# Squares built from the electrons' equations of motion: 5 electrons in 5 orbitals of the radical CC1[CH]C1 with its C1–C2 bond stretched to 1.70 Å

The radical C₄H₇ (SMILES CC1[CH]C1, with its heavy atoms numbered from the left), with its C1–C2 bond stretched from 1.51 to 1.70 Å. Bond lengths in Å: C4–H10 1.08. We keep 5 electrons in 5 atom-centred combinations of ROHF/6-31G orbitals of the doublet, and freeze the other 26. They are 1 = sp(C4→H10), 2 = s(H10), 3 = sp(C1→C2), 4 = sp(C2→C1), 5 = sp(C3). Only the Coulomb integrals (pp|qq) are kept, and the mean field of the others is included in h. Off-diagonal elements of h that are smaller than 20 millihartree are dropped.

H = Σ h_pq E_pq + ½ Σ (pq|rs) (E_pq E_rs − δ_qr E_ps), where E_pq = a†_p↑ a_q↑ + a†_p↓ a_q↓. It is defined by these rounded integrals, in units of 10 millihartree, with h_pq = h_qp and (pq|rs) = (qp|rs) = (rs|pq). Any others are zero.
h11 = −174, h22 = −142, h33 = −142, h44 = −168, h55 = −140, h12 = −41, h14 = 6, h15 = −8, h34 = −32, h45 = 8
(11|11) = 81, (11|22) = 50, (11|33) = 19, (11|44) = 28, (11|55) = 29, (22|22) = 82, (22|33) = 15, (22|44) = 21, (22|55) = 22, (33|33) = 73, (33|44) = 44, (33|55) = 20, (44|44) = 78, (44|55) = 28, (55|55) = 58

Proved bounds are rounded outwards, and the gaps between them come from the printed numbers. Means, estimates and other approximate numbers below are rounded one at a time, so a list of them can miss its exact total in the last digit, and one that shows as zero may just be small. The bounds and gains that are used to compare choices come from unrounded coefficients, so a proof with rounded ones can differ from them. Choices that are combined are tuned again together, so their gains do not simply add.

The aim is to bound the lowest energy E of 5 electrons from below, with one pair of squares for each spin orbital. Write a1 = a_1↑, s1↓ = 2 a†_1↓ a_1↓ − 1, z1 = E_11 − 1, T12 = E_12 + E_21 and |A|² = A†A. In these terms,
H = −490 − 7.5 z1 + 7 z2 − 7.5 z3 − 8 z4 − 12 z5 − 41 T12 + 6 T14 − 8 T15 − 32 T34 + 8 T45 + 40.5 z1² + 41 z2² + 36.5 z3² + 39 z4² + 29 z5² + 50 z1 z2 + 19 z1 z3 + 28 z1 z4 + 29 z1 z5 + 15 z2 z3 + 21 z2 z4 + 22 z2 z5 + 44 z3 z4 + 20 z3 z5 + 28 z4 z5

## A trial state

For an upper bound use a Gutzwiller state ψ. Start from the determinant with these molecular orbitals, given as unnormalized combinations of orbitals 1 to 5:
two electrons in each of (20, 19, 1, −1, 4) and (0, 1, 20, 17, −4)
one up electron in (−1, −3, 3, 0, 20)
Expand it in occupations of the original orbitals, and multiply each term by g_p for every doubly occupied p, with g = (0.95, 0.75, 0.65, 0.9, 0.65).
Summing exactly over its determinants gives, after rounding,
⟨z⟩ ≈ (0.13, −0.13, 0.01, −0.01, 0.01), with the variances (0.41, 0.41, 0.37, 0.37, 0.03)
⟨T12⟩ ≈ 1.94, ⟨T14⟩ ≈ −0.12, ⟨T15⟩ ≈ 0.24, ⟨T34⟩ ≈ 1.91, ⟨T45⟩ ≈ −0.29
and E ≤ −611.02.

## The squares

The commutator [a_p, H] is a sum of hops h_pq a_q, plus a_p times the potential of the other electrons. Take an operator of that form, with adjustable coefficients:
B_p = (φ_p + Δ_p s_p↓) a_p + Σ f_pq a_q, with φ_p = v_p + Σ Λ_pq z_q, and both sums over q ≠ p.
If B_p were exactly [a_p, H − μN], and removing an electron from p and adding one to it each cost a sharp energy w, measured from the chemical potential μ, then w a_p + B_p and w a_p† − B_p† would both annihilate the ground state. Scaling w and B_p together only changes the weight of their squares, so our w needn't be that energy. So let G_p be (|w a_p + B_p|² + |w a_p† − B_p†|²)/4w, plus the same with the spins exchanged. Its terms with six fermion operators cancel, and expanding gives
G_p = w/2 + ½ Σ f_pq (1 − Λ_pq/2w) T_pq + Δ_p (2 z_p² − 1) + (1 + Δ_p/w) φ_p z_p + (Σ f_pq² + Δ_p² + φ_p²)/2w ≥ 0.
We allow an f_pq only where h_pq isn't zero. Then f_pq + f_qp ≈ 2 h_pq would pay for a whole hop, though it is usually best to pay for only part. Each Δ_p takes 2 Δ_p z_p² out of the repulsion, and the constant is least when w² ≈ Σ f_pq² + Δ_p² + v_p². Whatever hopping is left over can still be bounded by filling levels, and whatever repulsion is left over can be dropped, so long as it stays positive.

## Using only each orbital's own repulsion

Begin with every Λ = 0. For charges that add up to zero, the repulsion is at least about 14.7 Σ z², so equal Δ could be at most about 7.4. Tuning all the coefficients numerically, and keeping the best of five attempts after rounding, gives
w1 = 36.7, B1 = (−3.6 + 6.3 s1↓) a1 − 34.6 a2 + 4.3 a4 − 8.9 a5
w2 = 28.7, B2 = (5.7 + 8.5 s2↓) a2 − 27.1 a1
w3 = 23, B3 = (0.4 + 7.8 s3↓) a3 − 21.6 a4
w4 = 45.1, B4 = (0.5 + 7 s4↓) a4 + 5.2 a1 − 42.4 a3 + 12.5 a5
w5 = 11, B5 = (−1.9 + 10.2 s5↓) a5 − 2.7 a1 + 3.1 a4

Expanded and rounded, without the terms that round to zero, these give
G1 ≈ 30.4 − 4.2 z1 − 17.3 T12 + 2.2 T14 − 4.5 T15 + 12.6 z1²
G2 ≈ 20.5 + 7.4 z2 − 13.6 T12 + 17 z2²
G3 ≈ 15.2 + 0.5 z3 − 10.8 T34 + 15.6 z3²
G4 ≈ 38.1 + 0.6 z4 + 2.6 T14 − 21.2 T34 + 6.3 T45 + 14 z4²
G5 ≈ 1 − 3.7 z5 − 1.4 T15 + 1.6 T45 + 20.4 z5²

What the unrounded G leave is
H − Σ G ≈ −595.1 − 3.3 z1 − 0.4 z2 − 8 z3 − 8.6 z4 − 8.3 z5 − 10.2 T12 + 1.3 T14 − 2.2 T15 + 0.2 T45 + 27.9 z1² + 24 z2² + 20.9 z3² + 25 z4² + 8.6 z5² + 50 z1 z2 + 19 z1 z3 + 28 z1 z4 + 29 z1 z5 + 15 z2 z3 + 21 z2 z4 + 22 z2 z5 + 44 z3 z4 + 20 z3 z5 + 28 z4 z5
Exact elimination shows that its quadratic part W(z), before rounding, is nonnegative for charges that add up to zero, so we can drop the square W(z − m), with the tuned centre m = (0.06, −0.19, 0.06, −0.16, 0.23), which has the same sum as z. With the unrounded coefficients, that leaves a constant of at least −555.57 and a matrix of terms in the E_pq whose eigenvalues, rounded down, are −15.86, −9.76, −9.7, −9.68 and 5.38. Filling the lowest gives E ≥ −555.57 − 2·15.86 − 2·9.76 − 9.7 = −616.51.

The lower bound is at most 5.49 below the upper bound. Evaluating each nonnegative part in ψ shows where that slack lies.

| part | slack |
| --- | --- |
| G1 | 0.46 |
| G2 | 0.53 |
| G3 | 0.37 |
| G4 | 0.75 |
| G5 | 0.85 |
| the dropped square W(z − m) | 1.88 |
| the one-electron part, above its minimum | 0.63 |
| rounding of the total and of the rows above | 0.02 |

## Adding the other orbitals' charges

The Δ are limited by the patterns of charges on which W nearly vanishes, and it is smallest on about (0.0, 0.3, −0.5, 1.0, −0.8). These squares make each charge fluctuate, but say nothing about how different charges are correlated, so the bound acts as if they fluctuated together in the cheapest way. A term Λ_pq lets G_p limit the covariance of z_p and z_q, so it should help most where the covariance that the bound assumes is furthest from that in ψ. The table has every pair. The last column is the gain from allowing that pair's two Λ (computed, allowing several squares for each orbital, and not proved).

| pair | covariance that the bound assumes | in ψ | gain |
| --- | --- | --- | --- |
| 1–2 | −0.37 | −0.40 | 0.38 |
| 1–3 | 0.36 | 0.00 | 0.83 |
| 1–4 | −0.39 | 0.00 | 0.72 |
| 1–5 | −0.01 | −0.01 | 0.03 |
| 2–3 | −0.34 | 0.00 | 0.95 |
| 2–4 | 0.37 | 0.00 | 0.78 |
| 2–5 | −0.01 | −0.01 | 0.00 |
| 3–4 | −0.37 | −0.36 | 0.54 |
| 3–5 | 0.01 | −0.01 | 0.02 |
| 4–5 | −0.03 | −0.01 | 0.01 |

A pair can help with others though not alone, so we start from all those in the table, and leave out each in turn, smallest gain first, if 90% of their combined gain remains. With several squares still allowed, all the pairs in the table would together gain about 2.17, and 1–2, 1–3 and 3–4 alone give 2.15 of that. Tuning again as before, with just one G for each orbital, gives
w1 = 50.9, B1 = (−5.3 + 10.1 s1↓ − 0.6 z2 − 2.7 z3) a1 − 48 a2 + 4.9 a4 − 11.4 a5
w2 = 32, B2 = (6.3 + 16.1 s2↓ + 17.9 z1) a2 − 21.5 a1
w3 = 26.2, B3 = (0.6 + 15 s3↓ + 0.5 z1 + 17.3 z4) a3 − 16.2 a4
w4 = 55.3, B4 = (0.5 + 10.2 s4↓ − 1.7 z3) a4 + 5.4 a1 − 52.3 a3 + 14.1 a5
w5 = 6.3, B5 = (−1.2 + 5.9 s5↓) a5 − 1.4 a1 + 1.6 a4

Expanded and rounded, without the terms that round to zero, these give
G1 ≈ 40.8 − 6.4 z1 + 0.1 z2 + 0.3 z3 − 24.1 T12 + 2.5 T14 − 5.7 T15 + 20.2 z1² + 0.1 z3² − 0.7 z1 z2 − 3.2 z1 z3
G2 ≈ 11.8 + 3.5 z1 + 9.5 z2 − 7.7 T12 + 5 z1² + 32.2 z2² + 26.9 z1 z2
G3 ≈ 7.4 + 0.9 z3 + 0.4 z4 − 5.4 T34 + 30 z3² + 5.7 z4² + 0.8 z1 z3 + 0.3 z1 z4 + 27.2 z3 z4
G4 ≈ 45.2 + 0.6 z4 + 2.7 T14 − 26.6 T34 + 7.1 T45 + 20.4 z4² − 2 z3 z4
G5 ≈ 0.5 − 2.3 z5 − 0.7 T15 + 0.8 T45 + 11.8 z5²

What the unrounded G leave is
H − Σ G ≈ −595.6 − 4.7 z1 − 2.5 z2 − 8.7 z3 − 9 z4 − 9.7 z5 − 9.1 T12 + 0.9 T14 − 1.6 T15 + 0.2 T45 + 15.3 z1² + 8.8 z2² + 6.4 z3² + 12.9 z4² + 17.2 z5² + 23.8 z1 z2 + 21.4 z1 z3 + 27.7 z1 z4 + 29 z1 z5 + 15 z2 z3 + 21 z2 z4 + 22 z2 z5 + 18.8 z3 z4 + 20 z3 z5 + 28 z4 z5
Exact elimination shows that its quadratic part W(z), before rounding, is nonnegative for charges that add up to zero, so we can drop the square W(z − m), with the tuned centre m = (0.08, −0.14, −0.05, 0.03, 0.08), which has the same sum as z. With the unrounded coefficients, that leaves a constant of at least −567.69 and a matrix of terms in the E_pq whose eigenvalues, rounded down, are −12.09, −7.59, −7.58, −7.55 and 6.8. Filling the lowest gives E ≥ −567.69 − 2·12.09 − 2·7.59 − 7.58 = −614.63.

The lower bound is at most 3.61 below the upper bound. Evaluating each nonnegative part in ψ shows where that slack lies.

| part | slack |
| --- | --- |
| G1 | 0.57 |
| G2 | 0.64 |
| G3 | 0.53 |
| G4 | 0.57 |
| G5 | 0.47 |
| the dropped square W(z − m) | 0.41 |
| the one-electron part, above its minimum | 0.42 |

## Result

So −614.63 ≤ E ≤ −611.02 is proved for this Hamiltonian. The window is 3.61 wide (about 36 millihartree). Diagonalizing in floating point gives E ≈ −611.12, which isn't part of the proof.

# The same method for 5 electrons in 5 orbitals of the radical CC1[CH]C1 with its C1–C2 bond stretched to 1.95 Å

The radical C₄H₇ (SMILES CC1[CH]C1, with its heavy atoms numbered from the left), with its C1–C2 bond stretched from 1.51 to 1.95 Å. Bond lengths in Å: C4–H10 1.08. We keep 5 electrons in 5 atom-centred combinations of ROHF/6-31G orbitals of the doublet, and freeze the other 26. They are 1 = sp(C4→H10), 2 = s(H10), 3 = sp(C1→C2), 4 = sp(C2→C1), 5 = sp(C3). Only the Coulomb integrals (pp|qq) are kept, and the mean field of the others is included in h. Off-diagonal elements of h that are smaller than 20 millihartree are dropped.

H = Σ h_pq E_pq + ½ Σ (pq|rs) (E_pq E_rs − δ_qr E_ps), where E_pq = a†_p↑ a_q↑ + a†_p↓ a_q↓. It is defined by these rounded integrals, in units of 10 millihartree, with h_pq = h_qp and (pq|rs) = (qp|rs) = (rs|pq). Any others are zero.
h11 = −172, h22 = −141, h33 = −132, h44 = −162, h55 = −139, h12 = −41, h14 = 6, h15 = −8, h34 = −22, h45 = 7
(11|11) = 81, (11|22) = 50, (11|33) = 18, (11|44) = 28, (11|55) = 29, (22|22) = 82, (22|33) = 14, (22|44) = 21, (22|55) = 22, (33|33) = 68, (33|44) = 39, (33|55) = 19, (44|44) = 73, (44|55) = 28, (55|55) = 59

The aim is to bound the lowest energy E of 5 electrons from below, with one pair of squares for each spin orbital. Write a1 = a_1↑, s1↓ = 2 a†_1↓ a_1↓ − 1, z1 = E_11 − 1, T12 = E_12 + E_21 and |A|² = A†A. In these terms,
H = −478 − 6.5 z1 + 7 z2 − 8 z3 − 9.5 z4 − 11.5 z5 − 41 T12 + 6 T14 − 8 T15 − 22 T34 + 7 T45 + 40.5 z1² + 41 z2² + 34 z3² + 36.5 z4² + 29.5 z5² + 50 z1 z2 + 18 z1 z3 + 28 z1 z4 + 29 z1 z5 + 14 z2 z3 + 21 z2 z4 + 22 z2 z5 + 39 z3 z4 + 19 z3 z5 + 28 z4 z5

## A trial state

For an upper bound use a Gutzwiller state ψ. Start from the determinant with these molecular orbitals, given as unnormalized combinations of orbitals 1 to 5:
two electrons in each of (20, 20, 1, −1, 4) and (0, 1, 20, 16, −4)
one up electron in (−1, −3, 4, 0, 20)
Expand it in occupations of the original orbitals, and multiply each term by g_p for every doubly occupied p, with g = (0.95, 0.75, 0.55, 0.9, 0.6).
Summing exactly over its determinants gives, after rounding,
⟨z⟩ ≈ (0.09, −0.09, 0.00, 0.00, 0.01), with the variances (0.42, 0.41, 0.33, 0.34, 0.04)
⟨T12⟩ ≈ 1.95, ⟨T14⟩ ≈ −0.12, ⟨T15⟩ ≈ 0.22, ⟨T34⟩ ≈ 1.86, ⟨T45⟩ ≈ −0.32
and E ≤ −579.73.

## Using only each orbital's own repulsion

Begin with every Λ = 0. For charges that add up to zero, the repulsion is at least about 14.6 Σ z², so equal Δ could be at most about 7.3. Tuning all the coefficients numerically, and keeping the best of five attempts after rounding, gives
w1 = 35.7, B1 = (−3.1 + 6.3 s1↓) a1 − 33.7 a2 + 4.8 a4 − 8.5 a5
w2 = 27.9, B2 = (5.2 + 8.5 s2↓) a2 − 26.3 a1
w3 = 19, B3 = (0.3 + 8 s3↓) a3 − 17.2 a4
w4 = 29.6, B4 = (−0.4 + 6.7 s4↓) a4 + 4 a1 − 26.8 a3 + 9.8 a5
w5 = 11.1, B5 = (−1.5 + 10.1 s5↓) a5 − 2.7 a1 + 3.7 a4

Expanded and rounded, without the terms that round to zero, these give
G1 ≈ 29.5 − 3.6 z1 − 16.9 T12 + 2.4 T14 − 4.3 T15 + 12.6 z1²
G2 ≈ 19.6 + 6.8 z2 − 13.2 T12 + 17 z2²
G3 ≈ 11 + 0.4 z3 − 8.6 T34 + 16 z3²
G4 ≈ 22.9 − 0.5 z4 + 2 T14 − 13.4 T34 + 4.9 T45 + 13.4 z4²
G5 ≈ 1.1 − 2.9 z5 − 1.4 T15 + 1.9 T45 + 20.2 z5²

What the unrounded G leave is
H − Σ G ≈ −562.1 − 2.9 z1 + 0.2 z2 − 8.4 z3 − 9 z4 − 8.6 z5 − 11 T12 + 1.6 T14 − 2.4 T15 + 0.3 T45 + 27.9 z1² + 24 z2² + 18 z3² + 23.1 z4² + 9.3 z5² + 50 z1 z2 + 18 z1 z3 + 28 z1 z4 + 29 z1 z5 + 14 z2 z3 + 21 z2 z4 + 22 z2 z5 + 39 z3 z4 + 19 z3 z5 + 28 z4 z5
Exact elimination shows that its quadratic part W(z), before rounding, is nonnegative for charges that add up to zero, so we can drop the square W(z − m), with the tuned centre m = (0.05, −0.2, 0.06, −0.17, 0.26), which has the same sum as z. With the unrounded coefficients, that leaves a constant of at least −521.84 and a matrix of terms in the E_pq whose eigenvalues, rounded down, are −16.86, −10.01, −9.89, −9.86 and 6.23. Filling the lowest gives E ≥ −521.84 − 2·16.86 − 2·10.01 − 9.89 = −585.47.

The lower bound is at most 5.74 below the upper bound.

| part | slack |
| --- | --- |
| G1 | 0.46 |
| G2 | 0.57 |
| G3 | 0.33 |
| G4 | 0.77 |
| G5 | 0.90 |
| the dropped square W(z − m) | 1.89 |
| the one-electron part, above its minimum | 0.81 |
| rounding of the total and of the rows above | 0.01 |

## Adding the other orbitals' charges

The Δ are limited by the patterns of charges on which W nearly vanishes, and it is smallest on about (−0.2, 0.4, −0.6, 1.0, −0.7). The table has every pair. The last column is the gain from allowing that pair's two Λ (computed, allowing several squares for each orbital, and not proved).

| pair | covariance that the bound assumes | in ψ | gain |
| --- | --- | --- | --- |
| 1–2 | −0.37 | −0.41 | 0.39 |
| 1–3 | 0.33 | 0.00 | 0.77 |
| 1–4 | −0.36 | 0.00 | 0.62 |
| 1–5 | −0.01 | −0.01 | 0.02 |
| 2–3 | −0.31 | 0.00 | 0.88 |
| 2–4 | 0.35 | 0.00 | 0.68 |
| 2–5 | −0.01 | −0.01 | 0.00 |
| 3–4 | −0.33 | −0.32 | 0.46 |
| 3–5 | 0.02 | −0.01 | 0.02 |
| 4–5 | −0.04 | −0.01 | 0.01 |

A pair can help with others though not alone, so we start from all those in the table, and leave out each in turn, smallest gain first, if 90% of their combined gain remains. With several squares still allowed, all the pairs in the table would together gain about 2.03, and 1–2, 1–3 and 3–4 alone give 2.01 of that. Tuning again as before, with just one G for each orbital, gives
w1 = 49.7, B1 = (−4.6 + 10 s1↓ − 0.7 z2 − 2.7 z3) a1 − 46.8 a2 + 5.6 a4 − 10.9 a5
w2 = 31.4, B2 = (5.9 + 16.1 s2↓ + 17.7 z1) a2 − 21 a1
w3 = 23.8, B3 = (0.3 + 14.3 s3↓ + 0.4 z1 + 13.5 z4) a3 − 15.2 a4
w4 = 36.7, B4 = (−0.5 + 9.9 s4↓ − 0.2 z3) a4 + 4.2 a1 − 33 a3 + 11.4 a5
w5 = 7, B5 = (−1.1 + 6.5 s5↓) a5 − 1.5 a1 + 2.2 a4

Expanded and rounded, without the terms that round to zero, these give
G1 ≈ 39.6 − 5.5 z1 + 0.1 z2 + 0.2 z3 − 23.6 T12 + 2.8 T14 − 5.5 T15 + 20 z1² + 0.1 z3² − 0.8 z1 z2 − 3.2 z1 z3
G2 ≈ 11.3 + 3.3 z1 + 8.9 z2 − 7.5 T12 + 5 z1² + 32.2 z2² + 26.8 z1 z2
G3 ≈ 6.8 + 0.5 z3 + 0.2 z4 − 5.4 T34 + 28.6 z3² + 3.8 z4² + 0.6 z1 z3 + 0.2 z1 z4 + 21.6 z3 z4
G4 ≈ 26.6 − 0.6 z4 + 2.1 T14 − 16.5 T34 + 5.7 T45 + 19.8 z4² − 0.3 z3 z4
G5 ≈ 0.6 − 2.1 z5 − 0.8 T15 + 1.1 T45 + 13 z5²

What the unrounded G leave is
H − Σ G ≈ −562.9 − 4.3 z1 − 2 z2 − 8.7 z3 − 9 z4 − 9.4 z5 − 9.9 T12 + 1.1 T14 − 1.8 T15 + 0.2 T45 + 15.5 z1² + 8.8 z2² + 5.3 z3² + 12.9 z4² + 16.5 z5² + 24.1 z1 z2 + 20.6 z1 z3 + 27.8 z1 z4 + 29 z1 z5 + 14 z2 z3 + 21 z2 z4 + 22 z2 z5 + 17.6 z3 z4 + 19 z3 z5 + 28 z4 z5
Exact elimination shows that its quadratic part W(z), before rounding, is nonnegative for charges that add up to zero, so we can drop the square W(z − m), with the tuned centre m = (0.08, −0.15, −0.1, 0.19, −0.02), which has the same sum as z. With the unrounded coefficients, that leaves a constant of at least −537.33 and a matrix of terms in the E_pq whose eigenvalues, rounded down, are −12.2, −7.29, −7.28, −7.27 and 8.4. Filling the lowest gives E ≥ −537.33 − 2·12.2 − 2·7.29 − 7.28 = −583.59.

The lower bound is at most 3.86 below the upper bound.

| part | slack |
| --- | --- |
| G1 | 0.55 |
| G2 | 0.69 |
| G3 | 0.49 |
| G4 | 0.67 |
| G5 | 0.54 |
| the dropped square W(z − m) | 0.37 |
| the one-electron part, above its minimum | 0.54 |
| rounding of the total and of the rows above | 0.01 |

## Result

So −583.59 ≤ E ≤ −579.73 is proved for this Hamiltonian. The window is 3.86 wide (about 39 millihartree). Diagonalizing in floating point gives E ≈ −579.82, which isn't part of the proof.

# The same method for 5 electrons in 5 orbitals of the radical CC1[CH]C1 with its C1–C2 bond stretched to 3.20 Å

The radical C₄H₇ (SMILES CC1[CH]C1, with its heavy atoms numbered from the left), with its C1–C2 bond stretched from 1.51 to 3.20 Å. Bond lengths in Å: C4–H10 1.08. We keep 5 electrons in 5 atom-centred combinations of ROHF/6-31G orbitals of the doublet, and freeze the other 26. They are 1 = sp(C4→H10), 2 = s(H10), 3 = sp(C1→C2), 4 = sp(C2→C1), 5 = sp(C3). Only the Coulomb integrals (pp|qq) are kept, and the mean field of the others is included in h. Off-diagonal elements of h that are smaller than 20 millihartree are dropped.

H = Σ h_pq E_pq + ½ Σ (pq|rs) (E_pq E_rs − δ_qr E_ps), where E_pq = a†_p↑ a_q↑ + a†_p↓ a_q↓. It is defined by these rounded integrals, in units of 10 millihartree, with h_pq = h_qp and (pq|rs) = (qp|rs) = (rs|pq). Any others are zero.
h11 = −169, h22 = −139, h33 = −101, h44 = −141, h55 = −135, h12 = −41, h14 = 7, h15 = −8, h34 = −6, h45 = 7
(11|11) = 81, (11|22) = 50, (11|33) = 14, (11|44) = 27, (11|55) = 29, (22|22) = 82, (22|33) = 11, (22|44) = 20, (22|55) = 22, (33|33) = 55, (33|44) = 23, (33|55) = 14, (44|44) = 61, (44|55) = 28, (55|55) = 59

The aim is to bound the lowest energy E of 5 electrons from below, with one pair of squares for each spin orbital. Write a1 = a_1↑, s1↓ = 2 a†_1↓ a_1↓ − 1, z1 = E_11 − 1, T12 = E_12 + E_21 and |A|² = A†A. In these terms,
H = −447 − 8.5 z1 + 5 z2 − 11.5 z3 − 12.5 z4 − 12.5 z5 − 41 T12 + 7 T14 − 8 T15 − 6 T34 + 7 T45 + 40.5 z1² + 41 z2² + 27.5 z3² + 30.5 z4² + 29.5 z5² + 50 z1 z2 + 14 z1 z3 + 27 z1 z4 + 29 z1 z5 + 11 z2 z3 + 20 z2 z4 + 22 z2 z5 + 23 z3 z4 + 14 z3 z5 + 28 z4 z5

## A trial state

For an upper bound use a Gutzwiller state ψ. Start from the determinant with these molecular orbitals, given as unnormalized combinations of orbitals 1 to 5:
two electrons in each of (20, 20, 3, −2, 4) and (0, 1, 10, 7, −9)
one up electron in (−3, −4, 20, −3, 20)
Expand it in occupations of the original orbitals, and multiply each term by g_p for every doubly occupied p, with g = (0.95, 0.7, 0.15, 0.7, 0.25).
Summing exactly over its determinants gives, after rounding,
⟨z⟩ ≈ (0.11, −0.11, 0.00, −0.01, 0.00), with the variances (0.40, 0.40, 0.06, 0.17, 0.12)
⟨T12⟩ ≈ 1.93, ⟨T14⟩ ≈ −0.17, ⟨T15⟩ ≈ 0.11, ⟨T34⟩ ≈ 0.71, ⟨T45⟩ ≈ −1.15
and E ≤ −523.17.

## Using only each orbital's own repulsion

Begin with every Λ = 0. For charges that add up to zero, the repulsion is at least about 14.7 Σ z², so equal Δ could be at most about 7.4. Tuning all the coefficients numerically, and keeping the best of five attempts after rounding, gives
w1 = 34, B1 = (−3.2 + 6.7 s1↓) a1 − 31.9 a2 + 6.1 a4 − 7.3 a5
w2 = 25.6, B2 = (4.5 + 8.4 s2↓) a2 − 24 a1
w3 = 10.6, B3 = (−0.2 + 8.9 s3↓) a3 − 5.9 a4
w4 = 11.1, B4 = (−0.3 + 6.4 s4↓) a4 + 2 a1 − 6.1 a3 + 6.4 a5
w5 = 11.2, B5 = (−0.5 + 8.8 s5↓) a5 − 2.4 a1 + 6.5 a4

Expanded and rounded, without the terms that round to zero, these give
G1 ≈ 27.4 − 3.8 z1 − 16 T12 + 3.1 T14 − 3.7 T15 + 13.4 z1²
G2 ≈ 17.4 + 6 z2 − 12 T12 + 16.8 z2²
G3 ≈ 1.8 − 0.4 z3 − 3 T34 + 17.8 z3²
G4 ≈ 4.7 − 0.5 z4 + T14 − 3.1 T34 + 3.2 T45 + 12.8 z4²
G5 ≈ 2.4 − 0.9 z5 − 1.2 T15 + 3.3 T45 + 17.6 z5²

What the unrounded G leave is
H − Σ G ≈ −500.7 − 4.7 z1 − z2 − 11.1 z3 − 12 z4 − 11.6 z5 − 13.1 T12 + 3 T14 − 3.2 T15 + 0.6 T45 + 27.1 z1² + 24.2 z2² + 9.7 z3² + 17.7 z4² + 11.9 z5² + 50 z1 z2 + 14 z1 z3 + 27 z1 z4 + 29 z1 z5 + 11 z2 z3 + 20 z2 z4 + 22 z2 z5 + 23 z3 z4 + 14 z3 z5 + 28 z4 z5
Exact elimination shows that its quadratic part W(z), before rounding, is nonnegative for charges that add up to zero, so we can drop the square W(z − m), with the tuned centre m = (0.08, −0.14, 0.02, 0.02, 0.02), which has the same sum as z. With the unrounded coefficients, that leaves a constant of at least −459.78 and a matrix of terms in the E_pq whose eigenvalues, rounded down, are −18.94, −10.49, −10.44, −10.43 and 9.23. Filling the lowest gives E ≥ −459.78 − 2·18.94 − 2·10.49 − 10.44 = −529.08.

The lower bound is at most 5.91 below the upper bound.

| part | slack |
| --- | --- |
| G1 | 0.70 |
| G2 | 0.43 |
| G3 | 0.72 |
| G4 | 0.82 |
| G5 | 0.71 |
| the dropped square W(z − m) | 1.29 |
| the one-electron part, above its minimum | 1.22 |
| rounding of the total and of the rows above | 0.02 |

## Adding the other orbitals' charges

The Δ are limited by the patterns of charges on which W nearly vanishes, and it is smallest on about (1.0, −0.9, 0.4, −0.4, −0.1). The table has every pair. The last column is the gain from allowing that pair's two Λ (computed, allowing several squares for each orbital, and not proved).

| pair | covariance that the bound assumes | in ψ | gain |
| --- | --- | --- | --- |
| 1–2 | −0.36 | −0.39 | 0.39 |
| 1–3 | 0.17 | 0.00 | 0.42 |
| 1–4 | −0.19 | −0.01 | 0.17 |
| 1–5 | −0.02 | 0.00 | 0.00 |
| 2–3 | −0.16 | 0.00 | 0.52 |
| 2–4 | 0.20 | 0.00 | 0.23 |
| 2–5 | −0.01 | 0.00 | 0.00 |
| 3–4 | −0.12 | −0.05 | 0.17 |
| 3–5 | 0.02 | −0.01 | 0.05 |
| 4–5 | −0.10 | −0.11 | 0.02 |

A pair can help with others though not alone, so we start from all those in the table, and leave out each in turn, smallest gain first, if 90% of their combined gain remains. With several squares still allowed, all the pairs in the table would together gain about 1.40, and 1–2, 1–3, 1–4 and 2–4 alone give 1.32 of that. Tuning again as before, with just one G for each orbital, gives
w1 = 45.3, B1 = (−4.8 + 8.4 s1↓ − 4.4 z2 − 3.9 z3 − 0.9 z4) a1 − 44.3 a2 + 7.2 a4 − 8.9 a5
w2 = 26.6, B2 = (4.7 + 13.8 s2↓ + 15.1 z1 + 0.3 z4) a2 − 17.8 a1
w3 = 12.5, B3 = (−0.3 + 10.6 s3↓ + 0.1 z1) a3 − 6.5 a4
w4 = 10.4, B4 = (−0.7 + 6.3 s4↓ − 3.7 z1 − 4.4 z2) a4 + 2 a1 − 5.5 a3 + 6.2 a5
w5 = 11.8, B5 = (−0.6 + 9.2 s5↓) a5 − 2.3 a1 + 6.9 a4

Expanded and rounded, without the terms that round to zero, these give
G1 ≈ 38.4 − 5.7 z1 + 0.5 z2 + 0.4 z3 + 0.1 z4 − 23.2 T12 + 3.6 T14 − 4.5 T15 + 16.8 z1² + 0.2 z2² + 0.2 z3² − 5.2 z1 z2 − 4.6 z1 z3 − 1.1 z1 z4 + 0.4 z2 z3 + 0.1 z2 z4 + 0.1 z3 z4
G2 ≈ 9.5 + 2.7 z1 + 7.1 z2 + 0.1 z4 − 6.4 T12 + 4.3 z1² + 27.6 z2² + 22.9 z1 z2 + 0.2 z1 z4 + 0.5 z2 z4
G3 ≈ 1.8 − 0.6 z3 − 3.3 T34 + 21.2 z3² + 0.2 z1 z3
G4 ≈ 4.3 + 0.2 z1 + 0.3 z2 − 1.1 z4 + 1.2 T14 − 2.8 T34 + 3.1 T45 + 0.7 z1² + 0.9 z2² + 12.6 z4² + 1.6 z1 z2 − 5.9 z1 z4 − 7.1 z2 z4
G5 ≈ 2.5 − 1.1 z5 − 1.2 T15 + 3.5 T45 + 18.4 z5²

What the unrounded G leave is
H − Σ G ≈ −503.5 − 5.7 z1 − 2.9 z2 − 11.4 z3 − 11.5 z4 − 11.4 z5 − 11.4 T12 + 2.2 T14 − 2.4 T15 + 0.5 T45 + 18.8 z1² + 12.3 z2² + 6.1 z3² + 17.9 z4² + 11.1 z5² + 30.7 z1 z2 + 18.4 z1 z3 + 33.8 z1 z4 + 29 z1 z5 + 10.6 z2 z3 + 26.5 z2 z4 + 22 z2 z5 + 22.9 z3 z4 + 14 z3 z5 + 28 z4 z5
Exact elimination shows that its quadratic part W(z), before rounding, is nonnegative for charges that add up to zero, so we can drop the square W(z − m), with the tuned centre m = (0.09, −0.1, 0.07, −0.04, −0.02), which has the same sum as z. With the unrounded coefficients, that leaves a constant of at least −459.94 and a matrix of terms in the E_pq whose eigenvalues, rounded down, are −17.34, −11.12, −11.11, −11.1 and 7.02. Filling the lowest gives E ≥ −459.94 − 2·17.34 − 2·11.12 − 11.11 = −527.97.

The lower bound is at most 4.80 below the upper bound.

| part | slack |
| --- | --- |
| G1 | 0.77 |
| G2 | 0.45 |
| G3 | 0.77 |
| G4 | 0.79 |
| G5 | 0.72 |
| the dropped square W(z − m) | 0.36 |
| the one-electron part, above its minimum | 0.94 |

## Result

So −527.97 ≤ E ≤ −523.17 is proved for this Hamiltonian. The window is 4.80 wide (about 48 millihartree). Diagonalizing in floating point gives E ≈ −523.62, which isn't part of the proof.